Two protons and four neutrons in the 0d5/2 shell with pairing and a quadrupole force: bounds on the lowest I = 3, T = 1 level

Two protons and four neutrons occupy one j = 5/2 orbit, a finite basis of 12 states, as in the simplest model of ²²Ne on a ¹⁶O core. In MeV,
H = −3 n₀ − 0.66 n₁ − 0.1 n₂ + 0.41 n₃ + 0.5 n₄ − 0.36 n₅,
where n_J counts the pairs of angular momentum J = 0, …, 5 (isospin 1 for even J, 0 for odd). The pair energies are those of a quadrupole–quadrupole attraction, rounded, with a further 2 MeV of attraction for J = 0. Bound E, the lowest of the three levels with total spin I = 3 and isospin T = 1.

Bounds are rounded outwards (lower ones down, upper ones up), and the certificate's collected terms down. Gaps and percentages come from the printed numbers.

⟨H⟩ depends only on the mean n_J ≥ 0, so minimizing it under any conditions that every state obeys bounds E from below. There are 6·5/2 = 15 pairs, so E ≥ 15·(−3) = −45. Written as a sum over pairs, T² fixes Y = n₀ + n₂ + n₄ at T(T + 1)/2 + 3·6·4/8 = 10. Likewise I² fixes X = 2 n₁ + 6 n₂ + 12 n₃ + 20 n₄ + 30 n₅ at I(I + 1) + 6·4·j(j + 1) = 12 + 210 = 222. These sum rules give −19.20, at n₀ = 32/5, n₄ = 18/5 and n₅ = 5.

The square of the rank-k multipole operator (k = 2, …, 5) can't be negative. Recoupled into pairs, it is G_k = 6 + 2 Σ R_k(J) n_J ≥ 0, with R_k(J) = −6(−1)^J{5/2 5/2 J; 5/2 5/2 k} (a 6j symbol). The isovector one (k ≥ 1) is G′_k = 18 + 2 (Σ_(J even) − 3 Σ_(J odd)) R_k(J) n_J ≥ 0. The SO(5) quasi-spin Casimir gives n₀ = [(6 − v)(12 − v)/4 + t(t + 1) − 2]/6 at seniority v and reduced isospin t. State counting allows (v, t) = (4, 1) and (4, 0), with n₀ = 2/3 and 1/3, so 1/3 ≤ n₀ ≤ 2/3.

Of these 11 inequalities the minimum violates five. Each step imposes the violated one that raises the bound most. Only the closest runners-up are named, and bounds come from the unrounded minima.
1. Imposing n₀ ≤ 2/3 gives E ≥ −4.05, at n₀ = 2/3, n₂ = 172/21, n₄ = 8/7 and n₅ = 5. In its place, G₅ (which was −6.9) would give −11.52, G₃ (which was −8.9) would give −12.64 and G′₁ (which was −15) would give −13.74.
2. G′₁ = 18 − (70 n₀ − 186 n₁ + 46 n₂ − 66 n₃ − 10 n₄ + 150 n₅)/35 is −15.2 there. Imposing G′₁ ≥ 0 gives E ≥ −2.98, at n₀ = 2/3, n₁ = 19/16, n₂ ≈ 5.815, n₄ = 197/56 and n₅ = 61/16. In its place, G₄ (which was −1.0) would give −3.15 and G₅ (which was −1.2) would give −3.66.
Now all 11 hold. For a certificate, subtract the conditions with rounded multipliers, collect terms, and give all 15 pairs the lowest coefficient:
H ≥ H − 2.643 (2/3 − n₀) − 0.07031 G′₁ − 0.8868 (Y − 10) − 0.03482 (X − 222)
≥ 13.5704 − 1.1032 n₀ − 1.1033 n₁ − 1.1034 n₂ − 0.1405 n₃ − 1.1033 n₄ − 1.1033 n₅
≥ 13.5704 − 15·1.1034 ≥ −2.99. The unrounded certificate, which isn't printed, proves the stronger −2.98.
Leaving out one group at a time, the linear program falls to −7.77 without seniority and to −3.15 without the G′_k, and can spare the even-rank G_k or the odd-rank G_k.

Trial states in this sector bound E from above. The best I = 3, T = 1 vector in 18 determinants (30 ms), with n_J ≈ 0.67, 1.03, 4.45, 1.31, 4.88, 2.66, gives E ≤ −1.10. (A state of greatest G₂ does as well, to two decimals.) The best vector's excess of 1.89 MeV over −2.99 comes from the certificate's terms (multiplier times value in the unrounded state), led by 0.9629·1.31 for n₃ (67%) and 0.07031·8.74 for G′₁ (33%).

For O of the form a†a†a† (T1) or a†a†a (T2), the three-body terms of O†O + OO† ≥ 0 cancel, which leaves 25 matrix conditions on the n_J, of size ≤ 6. Step 2 violates ten, above all T2 at rank 7/2 and isospin 1/2. That one implies 9 n₀ + 150 n₁ − 45 n₂ + 203 n₃ + 25 n₄ − 60 n₅ ≥ 0, where step 2 has −218, and this cut alone gives −2.42. With all 25, a minimum (uncertified) has n_J ≈ 0.67, 1.02, 5.10, 0.81, 4.23, 3.17.
conditions | E ≥ | gap | time
sum rules | −19.20 | 517% | <1 ms
linear program | −2.98 | 54% | 1 ms
+ T1 | −1.99 | 25% | 20 ms
+ T2 | −1.89 | 23% | 40 ms
Gaps to the upper bound are shares of the 3.5 MeV spread of the pair energies. So −1.89 ≤ E ≤ −1.10 MeV, with the lower bound from the T2 row, whose own certificate isn't printed.

Nearby spins have these numbers of levels, two lower bounds and upper bound.
I | levels | linear program | + T1, T2 | E ≤
0 | 2 | −8.62 | −6.99 | −6.94
1 | 1 | −3.15 | −2.08 | −0.62
2 | 5 | −5.84 | −5.00 | −4.43
3 | 3 | −2.98 | −1.89 | −1.10
4 | 5 | −5.35 | −4.39 | −3.60
5 | 2 | −2.36 | −1.38 | −0.02
6 | 3 | −1.94 | −1.02 | −0.66
7 | 1 | −1.45 | −0.39 | 0.54
The lowest T = 1 level lies at or below −6.94. Run on all 9 possible spins, listed or not, the linear program proves that it has I = 0, the least bound among the rest being −5.84 at I = 2.